A spin-1 Coulomb problem with Rashba coupling, in an in-plane Zeeman field

In effective atomic units, H = ½p² + ½(S_xp_y − S_yp_x) − 0.1S_x − 1/r, with spin-1 matrices S. Enclose E, the lowest level with odd parity under x → −x combined with 2S_x² − 1, in the 2D continuum.

Bounds are rounded outwards (lower ones down, upper ones up), and each ε up to which W ≥ 0 is proved is rounded down. Gaps and percentages come from the printed numbers.

Without the attraction, H₀ has the lowest band ½p² − √((½p_y − 0.1)² + (½p_x)²). At its minimum the spin lies along the field, and the energy is E₀ = −0.5²/2 − 0.1 = −0.225. Below, a label (m, spin) stands for its normalized projection on the mirror sector, so that m = 0 with +1 has the spinor (|+1⟩ − |−1⟩)/√2.

Absorbing the coupling into a matrix gauge field costs at most (0.25 + 0.25)/2, so the diamagnetic inequality gives E ≥ −2 − 0.25 − 0.1 = −2.35. Giving 0.395p² to the attraction puts its lowest level in this sector, n = 1/2, at −2/0.79. Then the band of H₀ − 0.395p² starts at −0.5²/0.42 − 0.1 = −73/105. Together, E ≥ −3.227. From above, the trial function e^(−λr) with n, m, spin = 1/2, 0, +1 has ⟨H⟩ = 0.5λ² − 2λ, and λ = 2 gives E ≤ −2.

To prove E ≥ ε, show that H − ε has no negative eigenvalue. For a share t of the kinetic energy, write H − ε = [t(p² + λ²)/2 − 1/r] + W. The bracket is diagonal in the Sturmians, which are Coulomb functions with the common exponent λ and ⟨1/r⟩ = 1. Its entries are tλn − 1, with n = radial nodes + |m| + ½, so only the first few are negative. If W ≥ 0, then W ≥ WP(PWP)⁻¹PW for any projector P (Aronszajn), and with P on a few Sturmians that leaves a finite matrix. For one function φ, with w = ⟨s, Wφ⟩ on each Sturmian s, the determinant changes sign, so that one negative eigenvalue is lifted, if ⟨φ, Wφ⟩ + Σw²/(tλn − 1) < 0. Sturmians left out of a table have w = 0.

Take t = 0.76, λ = 2 and ε = −2.173. Then the band of H₀ − 0.38p² starts at −0.5²/0.48 − 0.1 = −149/240. That is at least ε + tλ²/2 = −0.653, so W ≥ 0. For the single Sturmian φ with n, m, spin = 1/2, 0, +1, which S_x annihilates,
  Wφ = [0.24/r + 0.173 + ½(S_xp_y − S_yp_x)]φ.
The table has each operator's element between s and φ at λ = 1. By scaling, w is their sum with the weights 0.173/2 = 0.0865 and 0.5, plus 0.24 for s = φ.
s (n, m, spin) | overlap | S_xp_y − S_yp_x | w | tλn − 1 | w²/(tλn − 1)
1/2, 0, +1 | 1/2 | 0 | 0.2833 | −0.24 | −0.3344
3/2, 0, +1 | −1/2 | 0 | −0.04325 | 1.28 | 0.0015
3/2, 1, 0 | 0 | 1/2 | 0.2500 | 1.28 | 0.04883
The last column and ⟨φ, Wφ⟩ = 0.2833 add up to −7.7e-4 < 0. That lifts the bracket's only negative entry, so E ≥ −2.173.

A mixture φ = Σ c·s does better, at t = 0.75, λ = 2 and ε = −2.14. Then the band of H₀ − 0.375p² starts at −0.5²/0.5 − 0.1 = −0.6. That covers ε + tλ²/2 = −0.64. With ⟨X⟩ for ⟨s, Xφ⟩ at λ = 2,
  w = ⟨s, Wφ⟩ = 0.5·n·c + 0.14⟨1⟩ + 0.5⟨S_xp_y − S_yp_x⟩ − 0.1⟨S_x⟩.
s (n, m, spin) | c | ⟨1⟩ | ⟨S_xp_y − S_yp_x⟩ | ⟨S_x⟩ | w | tλn − 1 | w²/(tλn − 1)
1/2, 0, +1 | 8 | 2.0000 | −0.50000 | 0 | 2.0300 | −0.25 | −16.484
3/2, 0, +1 | 0 | −2.0000 | 0 | 0 | −0.28000 | 1.25 | 0.0627
3/2, 1, +1 | 0 | 0 | 0 | −0.53033 | 0.053033 | 1.25 | 0.00225
3/2, 1, 0 | −1 | −0.75000 | 4.0000 | 0 | 1.1450 | 1.25 | 1.0488
3/2, 1, −1 | 0 | 0 | 0 | −0.53033 | 0.053033 | 1.25 | 0.00225
5/2, 0, +1 | 0 | 0 | 0.50000 | 0 | 0.25000 | 2.75 | 0.0227
5/2, 1, +1 | 0 | 0 | 0 | 0.30619 | −0.030619 | 2.75 | 3.41e-4
5/2, 1, 0 | 0 | 0.43301 | 0 | 0 | 0.060621 | 2.75 | 0.00134
5/2, 1, −1 | 0 | 0 | 0 | 0.30619 | −0.030619 | 2.75 | 3.41e-4
5/2, 2, −1 | 0 | 0 | −1.22474 | 0 | −0.61237 | 2.75 | 0.136
Here Σ cw = 15.10 and the last column sums to −15.21. Their total is negative, so E ≥ −2.14.

Now P takes all Sturmians with n ≤ N. The upper bound is Rayleigh–Ritz's in the same shells, with its own λ, and both are checked in interval arithmetic.
N | functions | λ | t | lower | upper | gap/binding | seconds, given λ
1/2 | 1 | 2.1 | 0.72 | −2.172 | −2.00 | 0.090 | 0.009
3/2 | 5 | 2 | 0.757 | −2.1291 | −2.1215 | 0.0040 | 0.01
5/2 | 12 | 2 | 0.75 | −2.127936 | −2.127852 | 4.4e-5 | 0.009
9/2 | 35 | 2 | 0.75 | −2.127917589 | −2.127917558 | 1.6e-8 | 0.01
The binding energy obeys 1.902917558 ≤ E₀ − E ≤ 1.902917589, and relative gaps use its lower end. The earlier lower bounds fall short of the best upper one by 12% (diamagnetic inequality), 58% (shared kinetic energy), 2.4% (one-function projection) and 0.63% (mixture).

Perturbation theory from −2 adds −0.125 (|m| = 1) at second order. Its total, −2.12500, is above the best upper bound by 0.15% of the binding energy.

At N = 5/2 and λ = 2, a small t leaves more Sturmians with tλn < 1, and a large t makes W ≥ 0 fail sooner:
t | 1/(tλ) | W ≥ 0 is proved up to ε = | lower
0.08 | 6.25 | −0.396 | none found
0.2 | 2.50 | −0.657 | −2.12883
0.4 | 1.25 | −1.109 | −2.12807
0.75 | 0.667 | −2.100 | −2.127936
0.87 | 0.575 | −2.802 | −2.802

The best Ritz function's moments (uncertified), with the first trial's in brackets, are ⟨1/r⟩ ≈ 3.99 (4.00), ⟨r⟩ ≈ 0.501 (0.500), ⟨S_xp_y − S_yp_x⟩ ≈ −0.522 (0) and ⟨S_x⟩ ≈ 0.00394 (0). The weights of abs(m) = 0, 1 and 2 are 0.95287, 0.04546 and 0.00167.

Varying the Zeeman field:
Zeeman field | E₀ | binding at least | at most
0 | −0.125 | 2.0027 | 2.0028
0.05 | −0.175 | 1.9527 | 1.9528
0.1 | −0.225 | 1.9029 | 1.9030
0.2 | −0.325 | 1.8035 | 1.8036
0.4 | −0.525 | 1.6059 | 1.6060

The sector's lowest level of H + gS_x is concave in g, and its slope is the mean ⟨S_x⟩. So the chords between lower bounds at ±g and E ≤ −2.127917558 enclose that mean.
g | lower at g | lower at −g | mean ≥ | ≤
0.03 | −2.127817236 | −2.128053695 | 0.0033 | 0.0046
0.003 | −2.127905949 | −2.127929586 | 0.00386 | 0.00401
0.0003 | −2.127916409 | −2.127918773 | 0.00383 | 0.00405